A Delsarte–Yudin test of the harmonic frame {0, 1, 3, 4, 6, 7} modulo 9 as a ground state of 1/(r² + 1) on ℂP⁵

N = 9 pure states of a system with 6 levels act as classical particles. Unit vectors x and y have the distance r = √(1 − |⟨x,y⟩|²). The energy E sums 1/(r² + 1) over all 36 pairs, and E₀ is its minimum. The candidate is the states with amplitudes ω^(ja)/√6, where ω = exp(2πi/9), a runs over 0, 1, 3, 4, 6, 7, and j = 0, …, 8.

Bounds are rounded outwards (lower ones down, upper ones up). Unlike other decimals, differences from a bound (also as percentages) use its printed value.

Among the a, the differences 1, 2, …, 4 modulo 9 occur 3, 3, 6, 3 times. So |Σ ω^(ja)|² = 0, 0, 9, 0 for j = 1, …, 4, and dividing by 36 gives the squared overlaps.

With t = |⟨x,y⟩|², a pair has f(t) = 1/(2 − t). The zonal polynomials of ℂP⁵ are P₁ = (6t − 1)/5, P₂ = (28t² − 14t + 1)/15, P₃ = (120t³ − 108t² + 24t − 1)/35, … Decimals are calculated from unrounded values, and then rounded.
t | partners n | f | P₁ | P₂ | P₃
0 | 6 | 1/2 | −1/5 | 1/15 | −1/35
1/4 | 2 | 4/7 | 1/10 | −1/20 | 1/280
So E/N = ½ Σ n f = 29/14. The candidate's structure factors S_k = 1 + Σ n P_k are S₁ = 0, S₂ = 13/10, S₃ = 117/140, so it's a 1-design. Any configuration's S_k are sums of squares, and for h = Σ c_k P_k,
2E/N = 9c₀ − h(1) + Σ n (f − h) + Σ_(k≥1) c_k S_k.
A bound needs h ≤ f and c₁, c₂, … ≥ 0.

Interpolating f at its own 0, 1/4, 1/4 gives Newton coefficients 1/2, 2/7, 8/49, and h = 1129/2058 + (40/147) P₁ + (30/343) P₂. It proves E₀/N ≥ 2.01457, and misses the candidate by (c₂S₂)/2 ≈ 0.0569.

With S₁ = 0 the 8 partners have the mean t = 1/16, so Jensen's inequality suggests a tangent there. At t = 1/16, f = 16/31 and f′ = 256/961, so the tangent is h = 1568/2883 + (640/2883) P₁. The slack f − h = (256/961)(t − 1/16)²/(2 − t) is nonnegative on [0, 1). Hence E₀/N ≥ (9c₀ − h(1))/2 = (9 × 1568/2883 − 736/961)/2, and
2.06451 ≤ E₀/N ≤ 2.07143.

These bounds differ by 0.00692, which is 5.5% of the 0.125 saved over random positions. Of the slack, 22.6% comes from t = 0 and 77.4% from t = 1/4. The candidate is not a ground state: numerical descent reaches a verified E/N ≤ 2.06452, which is below the candidate's E/N by 0.00691, or over 99% of the gap. So 2.06451 ≤ E₀/N ≤ 2.06452.